# Second-order perturbation theory made rigorous with dressed annihilators: one C–H σ bond and one C–N π bond of the molecule CBC=N

The molecule C₂H₆BN (SMILES CBC=N, with its heavy atoms numbered from the left). Bond lengths in Å: C3–N 1.27; C3–H9 1.10. We keep 4 electrons in 4 localized RHF/cc-pVDZ orbitals, and freeze the other 26. Filled in the mean field: 1 = σ(C3–H9), 2 = π(C3–N). Empty: 3 = π*(C3–N), 4 = σ*(C3–H9).

H = Σ h_pq E_pq + ½ Σ (pq|rs) (E_pq E_rs − δ_qr E_ps), where E_pq = a†_p↑ a_q↑ + a†_p↓ a_q↓. It is defined by these rounded integrals, in millihartree, with h_pq = h_qp and (pq|rs) = (qp|rs) = (rs|pq). Any others are zero.
h11 = −2082, h22 = −1649, h33 = −1398, h44 = −1209, h12 = 1, h14 = −141, h23 = −132
(11|11) = 693, (11|22) = 362, (11|33) = 424, (11|44) = 635, (22|22) = 502, (22|33) = 502, (22|44) = 370, (33|33) = 546, (33|44) = 431, (44|44) = 635
(12|12) = 13, (13|13) = 26, (14|14) = 153, (23|23) = 148, (24|24) = 10, (34|34) = 21
(11|14) = 7, (11|23) = 98, (22|14) = 72, (22|23) = −46, (33|14) = 98, (33|23) = −1, (44|14) = 6, (44|23) = 95
(12|13) = 18, (12|24) = 9, (12|34) = 14, (13|24) = 13, (13|34) = 20, (14|23) = 35, (24|34) = 13

Proved bounds are rounded outwards, and the gaps between them come from the printed numbers. Means, estimates and other approximate numbers below are rounded one at a time, so a list of them can miss its exact total in the last digit, and one that shows as zero may just be small.

The aim is to bound the lowest energy E of 4 electrons from below. The plan, which follows Hastings, is to square operators that annihilate the ground state to first order in the repulsion. Write E12 for E_pq with p = 1 and q = 2, n1 = E11, T12 = E12 + E21, a1 = a_1↑ and |A|² = A†A.

## Normal order about the mean field

The mean-field determinant Φ = |2200⟩ has the energy −4845, which is worked out below. Let i and j run over its filled orbitals and a and b over its empty ones, and count holes and excited electrons by x1 = 2 − n1, x2 = 2 − n2, x3 = n3 and x4 = n4. Then
H = −4845 + F + V + V† + W,
where V = ½ Σ (ia|jb) E_ai E_bj excites two electrons:
V = 13 E31² + 13 E31E42 + 76.5 E41² + 35 E41E32 + 74 E32² + 5 E42²
W is the rest of the repulsion, written with operators X_pq (p ≤ q) that give zero on Φ: the de-excitations E_ia, the T_ij and T_ab, and δn_p, which is n_p less its value in Φ. It is Σ (pq|rs) X_pq† X_rs, with a factor ½ on each term in which neither X is a de-excitation. That leaves a one-electron operator F. It is the Fock operator, measured from Φ,
678 x1 + 436 x2 + 280 x3 + 638 x4 + T12 + T14
less the self-repulsion that W gives to a single hole or excited electron, which is ½ Σ_k (ik|kj) or ½ Σ_c (ac|cb), summed over the orbitals on its own side:
F = 325 x1 + 178.5 x2 − 3.5 x3 + 310 x4 + T12 + T14

## A trial state

H is small enough to diagonalize numerically, so we use the ground state and its energy to choose a short trial state, allowing up to seven configurations and 26 determinants in all. For an upper bound, mix these configurations, where |2↑↓0⟩ means a†_1↑ a†_1↓ a†_2↑ a†_3↓ acting on the vacuum, and so on:
φ1 = |2200⟩
φ2 = |2020⟩
φ3 = |0202⟩
φ4 = |↑↓↑↓⟩ − |↑↓↓↑⟩ − |↓↑↑↓⟩ + |↓↑↓↑⟩
φ5 = |0022⟩
φ6 = |0220⟩
φ7 = |2↑↓0⟩ − |2↓↑0⟩
The determinant |2200⟩ has the energy −2·2082 − 2·1649 + 693 + 502 + 4·362 − 2·13 = −4845. By the Slater–Condon rules, the lower triangle of ⟨φi|H + 4845|φj⟩ is
φ1: 0
φ2: 148, 768
φ3: 153, 0, 1726
φ4: −96, −14, −14, 4386
φ5: 0, 153, 148, −96, 2494
φ6: 26, 13, 21, 30, 10, 1511
φ7: 0, 90, 0, −76, 0, −36, 1020
Take ψ = 100 φ1 − 19 φ2 − 9 φ3 + 2 φ4 + 2 φ5 − φ6 + 2 φ7. Then ⟨ψ|H + 4845|ψ⟩ = −453983 and ⟨ψ|ψ⟩ = 10471, so E ≤ −4845 − 453983/10471 ≤ −4888.3.

For comparison, second-order perturbation theory lowers the energy by Σ (ia|jb)(2 (ia|jb) − (ib|ja))/(ε_a + ε_b − ε_i − ε_j). With the diagonal of the Fock matrix as ε, and one term for each set of orbitals, that is 676/1916 + 3756/2032 + 23409/2632 + 21904/1432 + 100/2148 ≈ 26.4. It is an estimate, and not a bound in either direction.

## Dropping the rest of the repulsion

W gives zero on Φ, so dropping it costs nothing at first order. But it has to be nonnegative, and the factor ½, or the rounding of the integrals, can spoil that. Here T12² has the coefficient 6.5, |E13|² has 26 and each of their cross terms 18, whose square is more than the product. Add a little of some |X|², and pay for that out of F, using |E_ia|² ≤ x_i + x_a, δn_p² ≤ 2 x_p, and T_pq² ≤ 2 x_p + 2 x_q for two filled or two empty orbitals. Where W has some to spare, it can give to F instead, because an integer q has q² ≥ ±q. We tune these amounts numerically for the best bound, together with the weights of the squares in the next section.

Since the δn add up to zero, δn4 can be eliminated, and an exact Cholesky factorization of the coefficients then shows that
W + 2 δn2² + 3 δn4² + 6 T12² + 15|E13|² + 9|E24|² + 6 T34² − 27 δn1² − 8 δn3² ≥ 0.
The terms after W are at most 25 x2 + 19 x3 + 27 x4, which comes out of F.

## Dressing the annihilators

To first order the ground state is (1 − ½ Σ t_iajb E_ai E_bj) Φ, for some amplitudes t. To that order it is annihilated by a_a + θ_a and by a_i† + θ_i, where
θ_a = Σ t_iajb a_i E_bj (summed over i, j, b) and θ_i = −Σ t_iajb a_a† E_bj (summed over a, j, b).
Square each of these with a weight w_p, and add its partner w_p |θ_p†|², and the same for spin down. The squares contain w_p x_p, which comes out of F. Their cross terms add up to exactly V + V† if
t_iajb = (ia|jb)/(w_i + w_a + w_j + w_b).
What remains is the anticommutator w_p (θ†θ + θθ†), in which the partner has cancelled the terms with six fermion operators. To bound it, expand θ = Σ c_m m, where each m is a different product of three operators that create holes or excited electrons. Each m†m + mm† is at most 1. If m and m′ have no factor in common, m† anticommutes with m′. If they share one or two factors, their cross terms are at most ½ |c c′| or |c c′| times the number of holes and excited electrons in the spin orbitals that they don't share.

The constants add up to the second-order formula with w_a in place of ε_a and −w_i in place of ε_i, so the weights should be as large as F allows. Its coefficients of x, after paying for W, are (325, 153.5, −22.5, 283). There are as many holes as excited electrons, so a chemical potential can move any amount from one side to the other. Only the sums w_i + w_a matter, and the tightest limit is about w2 + w3 ≤ 131. It can be worth exceeding a limit, but then the leftover one-electron operator goes negative, and that is paid for below. To avoid that, some must also be kept back for the cross terms, and a term b T_pq between two filled or two empty orbitals needs the amounts kept back from them to have a product of about b² or more. We alternate between tuning and adjusting what is kept back for the cross terms, and stop after three adjustments. Tuning the weights numerically, together with the changes to W, gives
w1 = 217, w2 = 53, w3 = 53, w4 = 358
The second-order formula then gives 676/540 + 3756/681 + 23409/1150 + 21904/212 + 100/822 ≈ 130.6.
With Σ for the sum over the two spins, and rounding up,
θ1 = −(26/540) a3†E31 − (13/681) a3†E42 − (153/1150) a4†E41 − (35/681) a4†E32
217 Σ (θ1†θ1 + θ1θ1†) ≤ 10.5 + 2.1 x1 + 2.6 x2 + 4 x3 + 3.8 x4
θ2 = −(35/681) a3†E41 − (148/212) a3†E32 − (13/681) a4†E31 − (10/822) a4†E42
53 Σ (θ2†θ2 + θ2θ2†) ≤ 52.2 + 2.1 x1 + 2 x2 + 2.5 x3 + 2.6 x4
θ3 = (26/540) a1E31 + (13/681) a1E42 + (35/681) a2E41 + (148/212) a2E32
53 Σ (θ3†θ3 + θ3θ3†) ≤ 52.4 + 4 x1 + 3.9 x2 + 2.1 x3 + 2.2 x4
θ4 = (153/1150) a1E41 + (35/681) a1E32 + (13/681) a2E31 + (10/822) a2E42
358 Σ (θ4†θ4 + θ4θ4†) ≤ 15.7 + 3.9 x1 + 4.2 x2 + 3.5 x3 + 2.7 x4

Subtracting all this leaves the one-electron operator
95.9 x1 + 87.8 x2 − 87.6 x3 − 86.3 x4 + T12 + T14
It is zero in Φ. Filling the lowest eigenvectors of its matrix, with their eigenvalues bounded in exact arithmetic, shows that it is never below −0.3. Hence
E ≥ −4845 − 10.5 − 52.2 − 52.4 − 15.7 − 0.3 = −4976.1

The lower bound is at most 87.8 below the upper bound. Evaluating each nonnegative part in ψ shows where that slack lies.

| part | slack |
| --- | --- |
| the squares of the dressed operators | 58.4 |
| their partners | 3.9 |
| the bounds on the anticommutators | 2.8 |
| the dropped W, and the bounds on the terms added to it | 22.2 |
| the leftover one-electron operator | 0.5 |

We also tried keeping part of |E23|² back from W and dressing it too, but that didn't raise the bound, so we stay with the simpler proof. For such a try we roughly estimate each de-excitation's gain, and take up to four, in the order of their orbitals, from those whose estimates are over 8% of the largest.

## Result

So −4976.1 ≤ E ≤ −4888.3 is proved for this Hamiltonian. The window is 87.8 millihartree wide, against the 43.3 by which the upper bound lies below the mean-field determinant. Diagonalizing in floating point gives E ≈ −4888.7, which isn't part of the proof.

# The same method for 6 electrons in 4 orbitals of thymine with its C5–O6 bond stretched to 1.45 Å

Thymine (C₅H₆N₂O₂, SMILES Cc1c[nH]c(=O)[nH]c1=O, with its heavy atoms numbered from the left), with its C5–O6 bond stretched from 1.21 to 1.45 Å. Its heavy atoms lie in the xy plane. We keep 6 electrons in 4 localized RHF/6-31G orbitals, and freeze the other 60. Filled in the mean field: 1 = σ(C5–O6), 2 = p(O6), 3 = πz(C5–O6). Empty: 4 = σ*(C5–O6).

H = Σ h_pq E_pq + ½ Σ (pq|rs) (E_pq E_rs − δ_qr E_ps), where E_pq = a†_p↑ a_q↑ + a†_p↓ a_q↓. It is defined by these rounded integrals, in units of 10 millihartree, with h_pq = h_qp and (pq|rs) = (qp|rs) = (rs|pq). Any others are zero.
h11 = −379, h22 = −348, h33 = −336, h44 = −296, h14 = 57
(11|11) = 74, (11|22) = 57, (11|33) = 56, (11|44) = 69, (22|22) = 73, (22|33) = 62, (22|44) = 59, (33|33) = 64, (33|44) = 58, (44|44) = 69
(12|12) = 4, (13|13) = 5, (14|14) = 19, (23|23) = 3, (24|24) = 3, (34|34) = 3
(11|14) = −3, (22|14) = −16, (33|14) = −13, (44|14) = −7
(12|24) = −3, (13|34) = −2

The aim is to bound the lowest energy E of 6 electrons from below.

## Normal order about the mean field

The mean-field determinant Φ = |2220⟩ has the energy −1239, which is worked out below. Let i and j run over its filled orbitals and a and b over its empty ones, and count holes and excited electrons by x1 = 2 − n1, x2 = 2 − n2, x3 = 2 − n3 and x4 = n4. Then
H = −1239 + F + V + V† + W,
where V = ½ Σ (ia|jb) E_ai E_bj excites two electrons:
V = 9.5 E41² + 1.5 E42² + 1.5 E43²
W is the rest of the repulsion, written with operators X_pq (p ≤ q) that give zero on Φ: the de-excitations E_ia, the T_ij and T_ab, and δn_p, which is n_p less its value in Φ. That leaves a one-electron operator F. It is the Fock operator, measured from Φ,
88 x1 + 44 x2 + 44 x3 + 51 x4 + T14
less the self-repulsion that W gives to a single hole or excited electron, which is ½ Σ_k (ik|kj) or ½ Σ_c (ac|cb), summed over the orbitals on its own side:
F = 46.5 x1 + 4 x2 + 8 x3 + 16.5 x4 + T14

## A trial state

H is small enough to diagonalize numerically, so we use the ground state and its energy to choose a short trial state, allowing up to seven configurations and 26 determinants in all. For an upper bound, mix these configurations, where |2220⟩ means a†_1↑ a†_1↓ a†_2↑ a†_2↓ a†_3↑ a†_3↓ acting on the vacuum, and so on:
φ1 = |2220⟩
φ2 = |0222⟩
φ3 = |2022⟩
φ4 = |2202⟩
The determinant |2220⟩ has the energy −2·379 − 2·348 − 2·336 + 74 + 73 + 64 + 4·57 + 4·56 + 4·62 − 2·4 − 2·5 − 2·3 = −1239. By the Slater–Condon rules, the lower triangle of ⟨φi|H + 1239|φj⟩ is
φ1: 0
φ2: 19, 183
φ3: 3, 4, 102
φ4: 3, 5, 3, 97
Take ψ = 50 φ1 − 5 φ2 − φ3 − φ4. Then ⟨ψ|H + 1239|ψ⟩ = −5230 and ⟨ψ|ψ⟩ = 2527, so E ≤ −1239 − 5230/2527 ≤ −1241.06.

For comparison, second-order perturbation theory lowers the energy by Σ (ia|jb)(2 (ia|jb) − (ib|ja))/(ε_a + ε_b − ε_i − ε_j). With the diagonal of the Fock matrix as ε, and one term for each set of orbitals, that is 361/278 + 9/190 + 9/190 ≈ 1.39.

## Dropping the rest of the repulsion

W gives zero on Φ, so dropping it costs nothing at first order. But it has to be nonnegative, and the factor ½, or the rounding of the integrals, can spoil that. Here T12² has the coefficient 2, |E24|² has 3 and each of their cross terms −3, whose square is more than the product. Add a little of some |X|², and pay for that out of F, using |E_ia|² ≤ x_i + x_a, δn_p² ≤ 2 x_p, and T_pq² ≤ 2 x_p + 2 x_q for two filled or two empty orbitals. Where W has some to spare, it can give to F instead, because an integer q has q² ≥ ±q.

Since the δn add up to zero, δn4 can be eliminated, and an exact Cholesky factorization of the coefficients then shows that
W + 0.4 T12² + 0.9|E24|² − 0.8 δn1² − 2.2 δn2² − 0.2 δn3² − 0.6 δn4² − 4.3(δn1 + δn4)² ≥ 0.
Use (δn1 + δn4)² ≥ −x1 + x4. The terms after W are at most 4.3 x1 − 0.5 x2 − 0.2 x3 − 4 x4, which comes out of F.

## Dressing the annihilators

The constants add up to the second-order formula with w_a in place of ε_a and −w_i in place of ε_i, so the weights should be as large as F allows. Its coefficients of x, after paying for W, are (42.2, 4.5, 8.2, 20.5). Only the sums w_i + w_a matter, and the tightest limit is about w2 + w4 ≤ 25. It can be worth exceeding a limit, but then the leftover one-electron operator goes negative, and that is paid for below. Tuning the weights numerically, together with the changes to W, gives
w1 = 44, w2 = 12, w3 = 16, w4 = 12
The second-order formula then gives 361/112 + 9/48 + 9/56 ≈ 3.57.
With Σ for the sum over the two spins, and rounding up,
θ1 = −(19/112) a4†E41
44 Σ (θ1†θ1 + θ1θ1†) ≤ 2.54
θ2 = −(3/48) a4†E42
12 Σ (θ2†θ2 + θ2θ2†) ≤ 0.1
θ3 = −(3/56) a4†E43
16 Σ (θ3†θ3 + θ3θ3†) ≤ 0.1
θ4 = (19/112) a1E41 + (3/48) a2E42 + (3/56) a3E43
12 Σ (θ4†θ4 + θ4θ4†) ≤ 0.86 + 0.24 x1 + 0.17 x2 + 0.15 x3

Subtracting all this leaves the one-electron operator
−2.04 x1 − 7.67 x2 − 7.95 x3 + 8.5 x4 + T14
It is zero in Φ. Filling the lowest eigenvectors of its matrix, with their eigenvalues bounded in exact arithmetic, shows that it is never below −0.31. Hence
E ≥ −1239 − 2.54 − 0.1 − 0.1 − 0.86 − 0.31 = −1242.91

The lower bound is at most 1.85 below the upper bound.

| part | slack |
| --- | --- |
| the squares of the dressed operators | 0.69 |
| their partners | 0.03 |
| the bounds on the anticommutators | 0.04 |
| the dropped W, and the bounds on the terms added to it | 0.64 |
| the leftover one-electron operator | 0.44 |
| rounding of the total and of the rows above | 0.01 |

## Dressing the de-excitations too

The squares would vanish on the ground state, to first order, if their amplitudes were right. But moving the pair from 1 to 4 has t ≈ 0.17, against 0.10 in ψ, because its denominator is too small. The dropped W contains (ia|ia) |E_ia|², which repels the state in which both electrons have moved from i to a. So keep a part k |E_ia|² back from W, and dress it as well. Between the occupations (2, 0) and (0, 2) of i and a, |E_ia|² + t (E_ai² + E_ia²) + 2t² is at least the square 2 (t, 1)ᵀ(t, 1), and elsewhere it is nonnegative. That adds 2k to the denominator D = 2 w_i + 2 w_a of this one amplitude. If all of K = (ia|ia) could be kept, the gain would be K²/D − K²/(D + 2K).

| i → a | K | D | estimated gain |
| --- | --- | --- | --- |
| 1 → 4 | 19 | 112 | 0.82 |
| 2 → 4 | 3 | 48 | 0.02 |
| 3 → 4 | 3 | 56 | 0.02 |

But the more is kept, the more it costs to keep the rest of W nonnegative. In this step we consider only the de-excitations whose estimated gains are over 8% of the largest, and at most the first four of those. Try it for 1 → 4. Tuning everything again gives k = 8.8 for 1 → 4.

Since the δn add up to zero, δn4 can be eliminated, and an exact Cholesky factorization of the coefficients then shows that
W − 8.8|E14|² + 1.4 δn1² + 0.5 T12² + 0.8|E24|² − δn3² − 1.9 δn4² − 0.8(δn1 + δn4)² ≥ 0.
Use (δn1 + δn4)² ≥ −x1 + x4. Apart from those kept back, the terms after W are at most 4.6 x1 + 1.8 x2 − x3 − 1.9 x4, which comes out of F.

The weights from the same tuning are
w1 = 43, w2 = 10, w3 = 17, w4 = 10
for which the second-order formula gives 361/123.6 + 9/40 + 9/54 ≈ 3.31.
With the new denominators in the θ,
43 Σ (θ1†θ1 + θ1θ1†) ≤ 2.04
10 Σ (θ2†θ2 + θ2θ2†) ≤ 0.12
17 Σ (θ3†θ3 + θ3θ3†) ≤ 0.11
10 Σ (θ4†θ4 + θ4θ4†) ≤ 0.65 + 0.21 x1 + 0.16 x2 + 0.13 x3
8.8 (|E14|² + (19/123.6)(E41² + E14²)) ≥ −0.42

Subtracting all this leaves the one-electron operator
−1.31 x1 − 7.96 x2 − 8.13 x3 + 8.4 x4 + T14
It is zero in Φ. Filling the lowest eigenvectors of its matrix, with their eigenvalues bounded in exact arithmetic, shows that it is never below −0.28. Hence
E ≥ −1239 − 2.04 − 0.12 − 0.11 − 0.65 − 0.42 − 0.28 = −1242.62

The lower bound is at most 1.56 below the upper bound.

| part | slack |
| --- | --- |
| the squares of the dressed operators | 0.49 |
| their partners | 0.03 |
| the bounds on the anticommutators | 0.03 |
| the dressed E14 | 0.06 |
| the dropped W, and the bounds on the terms added to it | 0.52 |
| the leftover one-electron operator | 0.42 |
| rounding of the total and of the rows above | 0.01 |

## Result

So −1242.62 ≤ E ≤ −1241.06 is proved for this Hamiltonian. The window is 1.56 wide (about 16 millihartree), against the 2.06 by which the upper bound lies below the mean-field determinant. Diagonalizing in floating point gives E ≈ −1241.10, which isn't part of the proof.

# The same method for one C–C σ bond and two lone pairs of glyoxylic acid

Glyoxylic acid (C₂H₂O₃, SMILES O=CC(=O)O, with its heavy atoms numbered from the left). Bond lengths in Å: C2–C3 1.53. We keep 6 electrons in 4 localized RHF/6-31G orbitals, and freeze the other 32. Filled in the mean field: 1 = σ(C2–C3), 2 = sp(O1), 3 = p(O1). Empty: 4 = σ*(C2–C3).

H = Σ h_pq E_pq + ½ Σ (pq|rs) (E_pq E_rs − δ_qr E_ps), where E_pq = a†_p↑ a_q↑ + a†_p↓ a_q↓. It is defined by these rounded integrals, in millihartree, with h_pq = h_qp and (pq|rs) = (qp|rs) = (rs|pq). Any others are zero.
h11 = −2698, h22 = −3613, h33 = −3244, h44 = −1777, h12 = 21, h13 = 114, h14 = −176, h23 = 19, h24 = −17, h34 = −164
(11|11) = 707, (11|22) = 261, (11|33) = 302, (11|44) = 636, (22|22) = 888, (22|33) = 720, (22|44) = 291, (33|33) = 757, (33|44) = 330, (44|44) = 621
(12|12) = 1, (13|13) = 5, (14|14) = 153, (23|23) = 106, (24|24) = 8, (34|34) = 26
(11|12) = −8, (11|13) = 9, (11|14) = −13, (11|23) = −8, (11|24) = −12, (11|34) = −49, (22|12) = 6, (22|13) = −10, (22|14) = 44, (22|23) = −1, (22|24) = 18, (22|34) = 91, (33|13) = −16, (33|14) = 51, (33|23) = −1, (33|24) = 10, (33|34) = 83, (44|12) = −6, (44|13) = 5, (44|23) = −4, (44|24) = −9, (44|34) = −42
(12|13) = 1, (12|14) = −4, (12|23) = 2, (12|24) = 2, (12|34) = 1, (13|14) = −23, (13|23) = −1, (13|34) = −2, (14|23) = 2, (14|34) = 9, (23|24) = 25, (24|34) = 4

The aim is to bound the lowest energy E of 6 electrons from below.

## Normal order about the mean field

The mean-field determinant Φ = |2220⟩ has the energy −11850, which is worked out below. Let i and j run over its filled orbitals and a and b over its empty ones, and count holes and excited electrons by x1 = 2 − n1, x2 = 2 − n2, x3 = 2 − n3 and x4 = n4. Then
H = −11850 + F + V + V† + W,
where V = ½ Σ (ia|jb) E_ai E_bj excites two electrons:
V = 76.5 E41² + 9 E41E43 + 4 E42² + 4 E42E43 + 13 E43²
W is the rest of the repulsion, written with operators X_pq (p ≤ q) that give zero on Φ: the de-excitations E_ia, the T_ij and T_ab, and δn_p, which is n_p less its value in Φ. That leaves a one-electron operator F. It is the Fock operator, measured from Φ,
871 x1 + 870 x2 + 554 x3 + 550 x4 + 20 T12 + 85 T13 + T14 + T24 + T34
less the self-repulsion that W gives to a single hole or excited electron, which is ½ Σ_k (ik|kj) or ½ Σ_c (ac|cb), summed over the orbitals on its own side:
F = 514.5 x1 + 372.5 x2 + 120 x3 + 239.5 x4 + 18.5 T12 + 82.5 T13 + T14 − 0.5 T23 + T24 + T34

## A trial state

H is small enough to diagonalize numerically, so we use the ground state and its energy to choose a short trial state, allowing up to seven configurations and 26 determinants in all. For an upper bound, mix these configurations, where |2220⟩ means a†_1↑ a†_1↓ a†_2↑ a†_2↓ a†_3↑ a†_3↓ acting on the vacuum, and so on:
φ1 = |2220⟩
φ2 = |0222⟩
φ3 = |2202⟩
The determinant |2220⟩ has the energy −2·2698 − 2·3613 − 2·3244 + 707 + 888 + 757 + 4·261 + 4·302 + 4·720 − 2·1 − 2·5 − 2·106 = −11850. By the Slater–Condon rules, the lower triangle of ⟨φi|H + 11850|φj⟩ is
φ1: 0
φ2: 153, 1932
φ3: 26, 5, 2318
Take ψ = 100 φ1 − 8 φ2 − φ3. Then ⟨ψ|H + 11850|ψ⟩ = −123954 and ⟨ψ|ψ⟩ = 10065, so E ≤ −11850 − 123954/10065 ≤ −11862.3.

For comparison, second-order perturbation theory lowers the energy by Σ (ia|jb)(2 (ia|jb) − (ib|ja))/(ε_a + ε_b − ε_i − ε_j). With the diagonal of the Fock matrix as ε, and one term for each set of orbitals, that is 23409/2842 + 162/2525 + 64/2840 + 32/2524 + 676/2208 ≈ 8.6.

## Dropping the rest of the repulsion

W gives zero on Φ, so dropping it costs nothing at first order. But it has to be nonnegative, and the factor ½, or the rounding of the integrals, can spoil that. Here T23² has the coefficient 53, |E24|² has 8 and each of their cross terms 25, whose square is more than the product. Add a little of some |X|², and pay for that out of F, using |E_ia|² ≤ x_i + x_a, δn_p² ≤ 2 x_p, and T_pq² ≤ 2 x_p + 2 x_q for two filled or two empty orbitals. Where W has some to spare, it can give to F instead, because an integer q has q² ≥ ±q.

Since the δn add up to zero, δn4 can be eliminated, and an exact Cholesky factorization of the coefficients then shows that
W + T12² + 2 T13² + 10|E24|² + 24|E34|² − 24 δn1² − 19 δn3² ≥ 0.
The terms after W are at most −18 x1 + 12 x2 + 9 x3 + 34 x4, which comes out of F.

## Dressing the annihilators

The constants add up to the second-order formula with w_a in place of ε_a and −w_i in place of ε_i, so the weights should be as large as F allows. Its coefficients of x, after paying for W, are (532.5, 360.5, 111, 205.5). Only the sums w_i + w_a matter, and the tightest limit is about w3 + w4 ≤ 316.5. It can be worth exceeding a limit, but then the leftover one-electron operator goes negative, and that is paid for below. Tuning the weights numerically, together with the changes to W, gives
w1 = 581, w2 = 257, w3 = 88, w4 = 88
The second-order formula then gives 23409/1338 + 162/845 + 64/690 + 32/521 + 676/352 ≈ 19.8.
With Σ for the sum over the two spins, and rounding up,
θ1 = −(153/1338) a4†E41 − (9/845) a4†E43
581 Σ (θ1†θ1 + θ1θ1†) ≤ 15.4 + 0.8 x1 + 0.8 x3
θ2 = −(8/690) a4†E42 − (4/521) a4†E43
257 Σ (θ2†θ2 + θ2θ2†) ≤ 0.1 + 0.1 x2 + 0.1 x3
θ3 = −(9/845) a4†E41 − (4/521) a4†E42 − (26/352) a4†E43
88 Σ (θ3†θ3 + θ3θ3†) ≤ 1 + 0.1 x1 + 0.1 x2 + 0.2 x3
θ4 = (153/1338) a1E41 + (9/845) a1E43 + (8/690) a2E42 + (4/521) a2E43 + (9/845) a3E41 + (4/521) a3E42 + (26/352) a3E43
88 Σ (θ4†θ4 + θ4θ4†) ≤ 3.4 + 1.5 x1 + 0.5 x2 + 1.5 x3

Subtracting all this leaves the one-electron operator
−50.9 x1 + 102.8 x2 + 20.4 x3 + 117.5 x4 + 18.5 T12 + 82.5 T13 + T14 − 0.5 T23 + T24 + T34
It is zero in Φ. Filling the lowest eigenvectors of its matrix, with their eigenvalues bounded in exact arithmetic, shows that it is never below −0.4. Hence
E ≥ −11850 − 15.4 − 0.1 − 1 − 3.4 − 0.4 = −11870.3

The lower bound is at most 8.0 below the upper bound.

| part | slack |
| --- | --- |
| the squares of the dressed operators | 3.3 |
| their partners | 0.1 |
| the bounds on the anticommutators | 0.2 |
| the dropped W, and the bounds on the terms added to it | 3.1 |
| the leftover one-electron operator | 1.3 |

## Dressing the de-excitations too

The squares would vanish on the ground state, to first order, if their amplitudes were right. But moving the pair from 1 to 4 has t ≈ 0.11, against 0.080 in ψ, because its denominator is too small. So keep a part k |E_ia|² back from W, and dress it as well.

| i → a | K | D | estimated gain |
| --- | --- | --- | --- |
| 1 → 4 | 153 | 1338 | 3.3 |
| 2 → 4 | 8 | 690 | 0.0 |
| 3 → 4 | 26 | 352 | 0.2 |

Try it for 1 → 4. Tuning everything again gives k = 80 for 1 → 4.

Since the δn add up to zero, δn4 can be eliminated, and an exact Cholesky factorization of the coefficients then shows that
W − 80|E14|² + 2 T12² + 8 T13² + 10|E24|² + 29|E34|² − 12 δn1² − 23 δn3² − 8 δn4² ≥ 0.
Apart from those kept back, the terms after W are at most 8 x1 + 14 x2 + 22 x3 + 31 x4, which comes out of F.

The weights from the same tuning are
w1 = 553, w2 = 265, w3 = 88, w4 = 88
for which the second-order formula gives 23409/1442 + 162/817 + 64/706 + 32/529 + 676/352 ≈ 18.5.
With the new denominators in the θ,
553 Σ (θ1†θ1 + θ1θ1†) ≤ 12.6 + 0.7 x1 + 0.7 x3
265 Σ (θ2†θ2 + θ2θ2†) ≤ 0.1 + 0.1 x2 + 0.1 x3
88 Σ (θ3†θ3 + θ3θ3†) ≤ 1 + 0.1 x1 + 0.1 x2 + 0.2 x3
88 Σ (θ4†θ4 + θ4θ4†) ≤ 3.1 + 1.4 x1 + 0.5 x2 + 1.4 x3
80 (|E14|² + (153/1442)(E41² + E14²)) ≥ −1.9

Subtracting all this leaves the one-electron operator
−48.7 x1 + 92.8 x2 + 7.6 x3 + 120.5 x4 + 18.5 T12 + 82.5 T13 + T14 − 0.5 T23 + T24 + T34
It is zero in Φ. Filling the lowest eigenvectors of its matrix, with their eigenvalues bounded in exact arithmetic, shows that it is never below −0.4. Hence
E ≥ −11850 − 12.6 − 0.1 − 1 − 3.1 − 1.9 − 0.4 = −11869.1

The lower bound is at most 6.8 below the upper bound.

| part | slack |
| --- | --- |
| the squares of the dressed operators | 2.6 |
| their partners | 0.1 |
| the bounds on the anticommutators | 0.1 |
| the dressed E14 | 0.2 |
| the dropped W, and the bounds on the terms added to it | 2.4 |
| the leftover one-electron operator | 1.3 |
| rounding of the total and of the rows above | 0.1 |

## Result

So −11869.1 ≤ E ≤ −11862.3 is proved for this Hamiltonian. The window is 6.8 millihartree wide, against the 12.3 by which the upper bound lies below the mean-field determinant. Diagonalizing in floating point gives E ≈ −11862.7, which isn't part of the proof.